Ising chain, with J₁, J₃, K, L and h

An infinite chain has spins σ = ±1. The energy is the sum over i of w = J₁σᵢ₋₁σᵢ + J₃σᵢ₋₃σᵢ + Kσᵢ₋₂σᵢ₋₁σᵢ + Lσᵢ₋₃σᵢ₋₂σᵢ₋₁σᵢ − hσᵢ. Bound the least energy per site, E₀, over all sequences, for (J₁, J₃, K, L, h) = (3, 1, 2, 3, 1) and (4, 2, 1, 1, 1).

A sequence is a walk v → v′ on 8 states, the last three symbols, and w(x) is the cost of appending x. For any function u, u(v′) − u(v) telescopes, so E₀ ≥ min [w + u(v′) − u(v)] over all steps. Any cycle's mean cost is an upper bound, and the best u reaches the minimum mean cycle.

For (3, 1, 2, 3, 1), no step is cheaper than appending − to +++, so E₀ ≥ −3 − 1 − 2 − 3 + 1 = −8.

v | w(+) | w(−)
+++ | 8 | −8
++− | −8 | 8
+−+ | −2 | 2
+−− | 2 | −2
−++ | 0 | 0
−+− | −4 | 4
−−+ | 2 | −2
−−− | −6 | 6

Write the state as abd. A linear program finds the best polynomial u of each degree.
Karp's algorithm finds the cycle (+++−), which gives E₀ ≤ −9/2. Gaps are relative to the full range of the energy per site, from the minimum to the maximum mean cycle, 25/2.
Degree 1, 3 coefficients: u = (−5b − d)/2 gives E₀ ≥ −7, a gap of 20%.
Degree 2, 6 coefficients: u = (−14a − 12b − 3ab − ad − 13bd)/8 gives E₀ ≥ −9/2. Then no excess Δ = w + u(v′) − u(v) + 9/2 is negative:

v | u | Δ(+) | Δ(−)
+++ | −43/8 | 25/2 | 0
++− | −15/8 | 0 | 13
+−+ | 13/8 | 0 | 7
+−− | −11/8 | 25/2 | 5
−++ | −7/8 | 0 | 7/2
−+− | 17/8 | 0 | 5
−−+ | 37/8 | 1 | 0
−−− | 9/8 | 2 | 21/2

Δ vanishes along ++− → +−+ → −++ → +++ → ++−, which repeats (+++−), so E₀ = (−K − 2L − h)/2 = −9/2. No other cycle ties. A cheapest fault, …(+++−) ++− (+++−)…, pays 7/2 on −++ → ++−. Now vary K alone. As E₀ is concave, certificates at the crossings and limits (not shown) prove the whole table.

a ground state | E₀ | range
(+−−) | (3K − 2)/3 | K ≤ −11/3
(+−−−) | (K − 5)/2 | −11/3 ≤ K ≤ −1
(+++−) | (−7 − K)/2 | −1 ≤ K ≤ 13/3
(++−) | (−4 − 3K)/3 | K ≥ 13/3

For (4, 2, 1, 1, 1), no step is cheaper than appending − to +++, so E₀ ≥ −4 − 2 − 1 − 1 + 1 = −7.

v | w(+) | w(−)
+++ | 7 | −7
++− | −5 | 5
+−+ | 3 | −3
+−− | −1 | 1
−++ | 1 | −1
−+− | −7 | 7
−−+ | 1 | −1
−−− | −7 | 7

Karp's algorithm finds the cycle (+−), which gives E₀ ≤ −5. Gaps are relative to the full range, 12.
Degree 1, 3 coefficients: nothing is gained, and the gap stays at 17%.
Degree 2, 6 coefficients: u = −b − ad gives E₀ ≥ −5. Then no excess Δ = w + u(v′) − u(v) + 5 is negative:

v | u | Δ(+) | Δ(−)
+++ | −2 | 12 | 0
++− | 0 | 0 | 12
+−+ | 0 | 8 | 0
+−− | 2 | 4 | 4
−++ | 0 | 4 | 4
−+− | −2 | 0 | 16
−−+ | 2 | 4 | 0
−−− | 0 | 0 | 12

Δ vanishes along −+− → +−+ → −+−, which repeats (+−), so E₀ = L − J₁ − J₃ = −5. No other cycle ties. A cheapest fault, …(+−) ++−+− (+−)…, pays 8 on +−+ → −++ and 4 on −++ → ++−, or 12 in all. Now vary h ≥ 0 alone.

a ground state | E₀ | range
(+−) | −5 | 0 ≤ h ≤ 7
(+++−) | (−3 − h)/2 | 7 ≤ h ≤ 19
(+) | 8 − h | h ≥ 19